The 5fδ level of SiH¹⁴⁺ at R = 4 bohr

An electron in ℝ³ has H = −½Δ − 14/r_A − 1/r_B in atomic units, with A and B fixed 4 apart. In ξ = (r_A+r_B)/4 and η = (r_B−r_A)/4, 5fδ has axial angular momentum m = 2, one node in ξ and one node in η. We enclose the 5fδ eigenvalue E.

Bounds are rounded outwards (lower ones down, upper ones up). Gaps and percentages come from the printed numbers, unless stated otherwise.

At R = 0 the level is the 5f state of charge 15, at −9/2. 4dδ and 5fδ never cross, so at large R they end at −49/8 (n = 4 on A) and −98/25 (n = 5 on A), 5fδ with parabolic numbers n₁ = 1, n₂ = 1. The multipole series −98/25 − 1/R + 75/(49R³) estimates −4.1461, without proof.

With E = −(1/8)p², 2r_Ar_B(H−E) splits into
X = −∂(ξ²−1)∂ + 4/(ξ²−1) + p²(ξ²−1) − 60ξ on ξ > 1 and Y = −∂(1−η²)∂ + 4/(1−η²) + p²(1−η²) − 52η on |η| < 1.
Let α be X's second eigenvalue, and β Y's second. Both grow with p, and they cancel at the p of 5fδ. So any p and λ with α ≥ λ ≥ −β prove E ≥ −(1/8)p², and the reverse inequalities prove the reverse.

For a lower bound take p = 5.8 and λ = −17, and put ν = 60/2p = 150/29 and x = 11.6(ξ−1). Expand in Laguerre functions, f = x e^(−x/2) Σ cₖLₖ⁽²⁾(x), whose squared norms go as the binomials C(k+2,2). X is the diagonal 23.2(k+3/2) − ν(ν−1) − 60, plus D†D with D = x d/dx + x/2 − 121/29, minus 23.2/(x+23.2). D†D is a sum of squares that link neighbouring k. The last term is −1 plus more squares, since f²x/(x+23.2) is the minimum of (f−d)² + xd²/23.2 over a second series d with coefficients dₖ. Dropping the squares that reach k ≥ 3 can only lower X + 17. It leaves a diagonal tail ≥ 38.8 and this form, exact in the proof and rounded here:
−30.78c₀² − 22.74c₁² + 93.71c₂² + (3.172c₀ + 3c₁)² + 3(2.172c₁ + 4c₂)² + (c₀ − d₀)² + 3(c₁ − d₁)² + 6(c₂ − d₂)² + 0.1293(d₀ − d₁)² + 0.5172(d₁ − d₂)².
Gaussian elimination, here and below on the exact form, gives the pivots 1.13 (d₀), −20.6 (c₀), 3.63 (d₁), 5.24 (c₁), 6.41 (d₂), 15.8 (c₂). Each negative one counts an eigenvalue under λ, and with one negative pivot, α ≥ −17.

On series Σ (2l+1)uₗPₗ⁽²⁾(η) of associated Legendre functions, Y − 17 has the form Σ C(l+2,4)[(2l+1)(l²+l−69)uₗ² + 52(l+3)(uₗ−uₗ₊₁)² + 33.64(l+3)(l+4)(uₗ−uₗ₊₂)²/(2l+3)]. Dropping the squares that reach l ≥ 11 leaves a tail ≥ 63 and this symmetric 9×9 band matrix:
l | diagonal | to l+1 | to l+2 | pivot
2 | 89.17 | −260 | −144.2 | 89.2
3 | 609.9 | −1560 | −784.9 | −148
4 | 3118 | −5460 | −2569 | 29356
5 | 12311 | −14560 | −6521 | 15607
6 | 39448 | −32760 | −14129 | 26449
7 | 107657 | −65520 | −27426 | 48425
8 | 259558 | −120120 | −49079 | 98669
9 | 485136 | −205920 | – | 180396
10 | 681194 | – | – | 190760
With one negative pivot, β ≥ 17 and E ≥ −(1/8)(5.8)² ≥ −4.205.

For an upper bound keep every square, but set the coefficients with k ≥ 3 or l ≥ 11 to zero, which can only raise α and β. At p = 5.75, λ = −17.4 and ν = 120/23, X + 17.4 gives
−31.10c₀² − 24.31c₁² + 89.38c₂² + (3.217c₀ + 3c₁)² + 3(2.217c₁ + 4c₂)² + 6(1.217c₂)² + (c₀ − d₀)² + 3(c₁ − d₁)² + 6(c₂ − d₂)² + 0.1304(d₀ − d₁)² + 0.5217(d₁ − d₂)² + 1.304d₂²,
with pivots 1.13 (d₀), −20.6 (c₀), 3.64 (d₁), 4.39 (c₁), 7.71 (d₂), −10.5 (c₂), so α < −17.4. Y − 17.4 gives Σ C(l+2,4)[(2l+1)(l²+l−69.4)uₗ² + 52(l+3)(uₗ−uₗ₊₁)² + 33.0625(l+3)(l+4)(uₗ−uₗ₊₂)²/(2l+3)]:
l | diagonal | to l+1 | to l+2 | pivot
2 | 84.70 | −260 | −141.7 | 84.7
3 | 582.5 | −1560 | −771.5 | −216
4 | 3017 | −5460 | −2525 | 21233
5 | 12031 | −14560 | −6409 | 14659
6 | 38797 | −32760 | −13886 | 24428
7 | 106319 | −65520 | −26956 | 41127
8 | 257045 | −120120 | −48236 | 62089
9 | 563208 | −205920 | – | 37483
10 | 1.140×10⁶ | – | – | −2.05×10⁶
With 2 negative pivots, β < 17.4 and E < −4.132.

Keeping N Laguerre and L Legendre terms, and tuning p, gives these bounds on E. The spreads are the distances between the two bounds on α, and on β, at the true p.
N | L | α spread | β spread | lower | upper | gap/(−E) | time
0 | 0 | – | – | −14.1 | none | – | 5 ms
3 | 3 | 0.09 | 64 | −9.65 | −2.86 | 164% | 8 ms
3 | 5 | 0.09 | 20 | −5.63 | −3.73 | 46% | 8 ms
3 | 7 | 0.09 | 7 | −4.68 | −4.09 | 14% | 7 ms
3 | 9 | 0.09 | 0.4 | −4.178 | −4.146 | 0.77% | 7 ms
4 | 11 | 2×10⁻⁵ | 0.006 | −4.15076 | −4.15036 | 0.0096% | 9 ms
4 | 13 | 2×10⁻⁵ | 4×10⁻⁵ | −4.1503997 | −4.1503955 | 0.00010% | 10 ms
5 | 15 | 4×10⁻⁸ | 2×10⁻⁷ | −4.150396095 | −4.150396081 | 3.4×10⁻⁷% | 10 ms
The first row, with no squares, solves 10p + 30/p − 900/p² = 101. With long cuts but one whole group of squares omitted, the bound is −7.45 without 52(1−η) (80% too low), −6.54 without p²(1−η²) (58% too low), −4.63 without D†D (12% too low) and −4.163 without the differences of the dₖ (0.30% too low). The estimate −4.1461 was 0.10% too high.

Uncertified, the eigenfunctions of X and Y for 5fδ have ⟨ξ⟩ = 1.475, ⟨ξ²⟩ = 2.293, ⟨η⟩ = 0.615 and ⟨η²⟩ = 0.435. So ⟨1/r_A⟩ = (1/2)(1.475 + 0.615)/(2.293 − 0.435) = 0.562, ⟨1/r_B⟩ = (1/2)(1.475 − 0.615)/(2.293 − 0.435) = 0.231. Their unrounded values give ⟨−½Δ⟩ = 3.95 and, by the virial theorem, dE/dR = 0.049.

Stretching SiH¹⁴⁺ in 5fδ, cuts that reach a gap of 0.01% before rounding give:
R | p | N | L | E
2 | 2.9 | 4 | 9 | [−4.3070, −4.3068]
4 | 5.8 | 4 | 11 | [−4.1508, −4.1503]
6 | 8.6 | 4 | 14 | [−4.0804, −4.0803]
10 | 14 | 4 | 17 | [−4.0189, −4.0185]
15 | 21 | 3 | 22 | [−3.9865, −3.9862]
30 | 42 | 3 | 30 | [−3.9535, −3.9532]